Ground state of 24 particles with the Coulomb repulsion 1/r on a prolate spheroid

24 identical classical particles lie on the spheroid ρ² + (z/3)² = 1 (ρ is the distance from the z axis). Each of the 276 pairs adds v = 1/r, with r the straight-line distance. Enclose the lowest energy E₀ over all configurations.

Bounds are rounded outwards (lower ones down, upper ones up). Gaps come from the printed bounds, and shares of the gap are rounded so that they add up.

The tangent in r² at r = 4.33 gives v ≥ 0.34642 − 0.006159r² (rounded outwards). All points lie in a ball of squared radius 9, so Σ_pairs r² ≤ 5184, and E₀ ≥ 63.6. A regular 24-gon at ρ = 1 has the distances 0.261, 0.518, 0.765, 1, 1.218, 1.414, 1.587, 1.732, 1.848, 1.932, 1.983, 2. Unrounded, they give v = 3.83, 1.93, 1.31, 1.00, 0.821, 0.707, 0.630, 0.577, 0.541, 0.518, 0.504, 0.500, so E₀ ≤ 303.

The best of 600 numerical descents (point group C2), with its particles grouped by place on the meridian, and with distances and energies from the unrounded positions:
particles | ρ | z | azimuths φ (°) | nearest r | Σv within
1 | 0.052 | 2.996 | 201 | 0.682 | 0
3 | 0.5 to 0.6 | 2.39 to 2.59 | 0 129 252 | 0.68 to 0.83 | 3.100
3 | 0.79 to 0.85 | 1.59 to 1.83 | 56 186 325 | 1.01 to 1.13 | 2.152
2 | 0.937 | 1.03 to 1.07 | 115 253 | 1.15 to 1.18 | 0.571
1 | 0.976 | 0.658 | 32 | 1.242 | 0
2 | 0.995 | 0.24 to 0.33 | 178 319 | 1.24 to 1.25 | 0.532
2 | 0.995 | −0.33 to −0.24 | 101 242 | 1.24 to 1.25 | 0.532
1 | 0.976 | −0.658 | 27 | 1.242 | 0
2 | 0.937 | −1.07 to −1.03 | 166 305 | 1.15 to 1.18 | 0.571
3 | 0.79 to 0.85 | −1.83 to −1.59 | 4 95 234 | 1.01 to 1.13 | 2.152
3 | 0.5 to 0.6 | −2.59 to −2.39 | 60 167 291 | 0.68 to 0.83 | 3.100
1 | 0.052 | −2.996 | 219 | 0.682 | 0
Pairs between rows add 123.837. The total, verified and rounded up, gives E₀ ≤ 136.55.

Let K(x, x′) = Σ_m K_m(s, s′) cos m(φ − φ′), s being the place on the meridian. If each K_m is a positive semidefinite form in a few functions of s, then Σ_ij K, with i = j included, is a sum of squares. Subtracting it and sharing the one-body terms among the pairs gives E₀ ≥ 276 min [v − 2K(x, x′) + W(x) + W(x′)] with W = −K(x, x)/23. With functions adapted to the trial configuration above, a semidefinite program picks K at sampled positions, and the minimum is then bounded rigorously on small cells that cover all positions. Its dual, the relaxed optimum, is a pair distribution that no configuration need have. The table gives its (uncertified) particle count and mean z in zones cut midway between the rows above. Gaps are relative to 24a|v′(a)| = 21.8, with a = 1.10 the median nearest distance.
functions for m = 0, 1, … | relaxed optimum | lower bound | gap | seconds
6 3 1 | 3.82 at 2.98, 0.45 at 2.48, 3.3 at 1.7, 0.93 at 1.02, 2.19 at 0.68, 1.56 at 0.3, 0.27 at −0.32, 3.24 at −0.66, 0.93 at −1.04, 3.08 at −1.77, 0.43 at −2.47, 3.8 at −2.98 | 123.8 | 58% | 4.0
9 6 3 | 2.11 at 2.96, 1.15 at 2.41, 3.89 at 1.88, 1.39 at 1.02, 2.2 at 0.65, 1.1 at 0.25, 1.42 at −0.19, 2.23 at −0.66, 1.35 at −1.01, 3.75 at −1.87, 1.32 at −2.37, 2.09 at −2.96 | 133.28 | 15% | 4.8
11 9 7 4 2 | 1.6 at 2.99, 2.91 at 2.31, 2.38 at 1.72, 1.81 at 1.12, 1.74 at 0.68, 1.6 at 0.2, 1.5 at −0.2, 1.74 at −0.67, 1.94 at −1.14, 2.39 at −1.76, 2.78 at −2.32, 1.61 at −2.99 | 135.72 | 3.8% | 5.3
13 12 12 10 7 5 2 | 1.25 at 3, 2.93 at 2.42, 2.93 at 1.68, 2.04 at 1.05, 0.82 at 0.71, 2.04 at 0.23, 1.99 at −0.23, 0.89 at −0.73, 1.99 at −1.05, 2.97 at −1.68, 2.89 at −2.42, 1.26 at −3 | 136.17 | 1.7% | 9.7
13 12 12 12 11 8 6 3 | 1.25 at 3, 2.86 at 2.43, 2.85 at 1.7, 2.05 at 1.08, 0.98 at 0.73, 2.1 at 0.21, 1.91 at −0.23, 0.95 at −0.73, 2.03 at −1.07, 2.91 at −1.7, 2.85 at −2.43, 1.26 at −3 | 136.18 | 1.7% | 8.8

Of the best kernel's gap of 0.37 (with shares from unrounded values), 23% is the trial's Σ_ij K, led by m = 0 (14%) and m = 2 (4%). Passing from sampled positions to whole cells loses 24%, and the rest is pairs above the minimum.

The number n of particles with |z| < 3 cos(11π/32) ≈ 1.414 is 10 in the trial and 11.24 in the best kernel's relaxed optimum. Adding up the table's zones by their means would give 10.02, but the cut runs through a zone. Once n is fixed, pairs with two, one or no particles there can have separate minima. For n = 10 a new kernel gives 45 × 0.49344 + 140 × 0.49346 + 91 × 0.49348 ≥ 136.19. One more kernel is made for n = 0 to 9 together and one for n = 11 to 24 together (20 s in all), and each n takes the best bound from any kernel, the earlier ones included:
n | E, at least
0 | 136.27
1 | 136.26
2 | 136.25
3 | 136.24
4 | 136.23
5 to 6 | 136.22
7 | 136.21
8 | 136.20
9 to 13 | 136.19
14 to 24 | 136.20
No value of n is ruled out. In all, 136.19 ≤ E₀ ≤ 136.55, a gap of 1.7% against the tangent's 335%.